Bound states of a network with eight attractive vertices and one lead

The wires are AB, AC, EF, FH of length 1; CD, EG, FI, IK, KM of length 2; BH, CE, DK, GJ, KL of length 3. A half-infinite lead starts at D. A continuous ψ has the energy ∫ψ′² + Σαψ(vertex)², with α = −2 at D, H, I and L; α = −1 at A, B, F and G; α = 0 at C, E, J and M; α = 1 at K. Count the levels λ = −κ² below the continuum, and bound them.

Bounds on λ and κ are rounded outwards (lower ones down, upper ones up), and for the supersolution κ coth κℓ is rounded down and κ/sinh κℓ up. Percentages and factors come from the printed bounds, and are rounded up.

For given vertex values, named after the vertices, the least energy is approached with ψ linear on the wires and nearly constant on the leads:

A² + B²/3 + 11C²/6 − 7D²/6 + 11E²/6 + 3F²/2 − G²/6 − 2H²/3 − I² + J²/3 + 8K²/3 − 5L²/3 + M²/2 − 2AB − 2AC − 2BH/3 − CD − 2CE/3 − 2DK/3 − 2EF − EG − 2FH − FI − 2GJ/3 − IK − 2KL/3 − KM
= (1/3)(J − G)² − (1/2)(G + E)² − (5/3)(L + K/5)² + (1/2)(M − K)² + (A − B − C)² − (2/3)(B + 3C/2 + H/2)² − (7/6)(D + 3C/7 + 2K/7)² + (7/3)(E − C/7 − 3F/7)² − (1/2)(H − C + 2F)² + 3(C − 8F/21 + K/21)² + (775/294)(F − 147I/775 + 16K/775)² − (1697/1550)(I + 759K/1697)² + (21549/8485)K².

With six negative squares, there are exactly six negative levels.

Cutting every wire at its midpoint lowers all levels, and forcing ψ = 0 at a vertex's neighbours raises the lowest. Either way, each attractive vertex is left at the centre of a star, whose κ solves one equation.

vertex | cut star | pinned star
A | κ[2 tanh(κ/2)] = 1, κ ≤ 1.044 | unbound: Σ1/ℓ = 2 ≥ 1
B | κ[tanh(κ/2) + tanh(3κ/2)] = 1, κ ≤ 0.816 | unbound: Σ1/ℓ = 4/3 ≥ 1
D | κ[1 + tanh(κ) + tanh(3κ/2)] = 2, κ ≤ 0.801 | κ[1 + coth(2κ) + coth(3κ)] = 2, κ ≥ 0.618
F | κ[2 tanh(κ/2) + tanh(κ)] = 1, κ ≤ 0.745 | unbound: Σ1/ℓ = 5/2 ≥ 1
G | κ[tanh(κ) + tanh(3κ/2)] = 1, κ ≤ 0.714 | κ[coth(2κ) + coth(3κ)] = 1, κ ≥ 0.323
H | κ[tanh(κ/2) + tanh(3κ/2)] = 2, κ ≤ 1.304 | κ[coth(κ) + coth(3κ)] = 2, κ ≥ 0.787
I | κ[2 tanh(κ)] = 2, κ ≤ 1.2 | κ[2 coth(2κ)] = 2, κ ≥ 0.957
L | κ[tanh(3κ/2)] = 2, κ ≤ 2.01 | κ[coth(3κ)] = 2, κ ≥ 1.99

So −4.05 ≤ λ₁ ≤ −3.96.

For given vertex values, the least energy plus κ²∫ψ² is a quadratic form. Its matrix Q has the diagonal α + κ×(leads) + Σκ coth κℓ and the off-diagonals −κ/sinh κℓ. At κ = 2.01, (κ coth κℓ, κ/sinh κℓ) is (2.083, 0.549) for ℓ = 1; (2.011, 0.073) for ℓ = 2; (2.010, 0.010) for ℓ = 3. Rounded down and applied to (1, 1, 1, 1, 1, 1, 1, 1, 1, 1, 1, 20, 1), Q gives

A: 3.166×1 − 0.549×(1 + 1) = 2.068
B: 3.093×1 − 0.549×1 − 0.010×1 = 2.534
C: 6.104×1 − 0.549×1 − 0.073×1 − 0.010×1 = 5.472
D: 4.031×1 − 0.073×1 − 0.010×1 = 3.948
E: 6.104×1 − 0.010×1 − 0.549×1 − 0.073×1 = 5.472
F: 5.177×1 − 0.549×(1 + 1) − 0.073×1 = 4.006
G: 3.021×1 − 0.073×1 − 0.010×1 = 2.938
H: 2.093×1 − 0.010×1 − 0.549×1 = 1.534
I: 2.022×1 − 0.073×(1 + 1) = 1.876
J: 2.010×1 − 0.010×1 = 2
K: 9.042×1 − 0.010×(1 + 20) − 0.073×(1 + 1) = 8.686
L: 0.010×20 − 0.010×1 = 0.19
M: 2.011×1 − 0.073×1 = 1.938

Such a positive vector with no negative row (a supersolution) makes Q positive semidefinite, so λ₁ ≥ −4.0401. In general Q has one negative pivot for each level below −κ². Take the pivots from A to M.

At κ = 2 they are 3.15, 2.98, 5.98, 4.00, 6.08, 5.10, 3.00, 2.02, 2.00, 2.00, 9.00, 1.4×10⁻⁵, 2.00, and at 1.999 the negative one is L's −0.00099, so −4.0000 ≤ λ₁ ≤ −3.9960.
At κ = 1.035 they are 1.67, 0.949, 2.83, 1.12, 3.44, 2.53, 1.09, 0.083, 0.015, 1.03, 0.389, −0.983, 0.892, and at 1.034 the negative ones are K's −2.0 and L's −0.96, so −1.0713 ≤ λ₂ ≤ −1.0691.
At κ = 0.936 they are 1.55, 0.734, 2.40, 0.824, 3.19, 2.30, 0.894, −0.130, 0.021, 0.928, 0.687, −1.08, 0.857, and at 0.935 the negative ones are H's −0.13, K's −0.028 and L's −0.59, so −0.8761 ≤ λ₃ ≤ −0.8742.
At κ = 0.703 they are 1.32, 0.239, 0.292, −0.240, 2.77, 1.81, 0.460, 0.029, −1.49, 0.659, 0.916, −1.31, 0.650, and at 0.702 the negative ones are D's −0.28, H's −0.022, K's −2.9 and L's −1.3, so −0.4943 ≤ λ₄ ≤ −0.4928.
At κ = 0.604 they are 1.24, 0.039, −11.3, −0.023, 2.48, 1.60, 0.282, 0.134, −1.06, 0.486, 0.767, −1.42, 0.525, and at 0.603 the negative ones are C's −12, D's −0.026, I's −3.1, K's −2.0 and L's −1.3, so −0.3649 ≤ λ₅ ≤ −0.3636.
At κ = 0.49 they are 1.16, −0.174, 5.13, −0.350, 2.26, 1.40, 0.091, −1.04, −0.740, 0.0097, 3.54, −1.47, 0.600, and at 0.489 the negative ones are B's −0.18, D's −0.35, H's −1.0, I's −0.74, J's −0.00049 and L's −1.5, so −0.24010 ≤ λ₆ ≤ −0.23912.

Against those upper bounds, κ² of the deepest cut stars overstates the binding energies by at most 1.2%, 60%, 65%, a factor of 2.3, 84% and a factor of 2.7, and the supersolution, with κ set just above the numerical ground state's, overstates the first by at most 1.2%.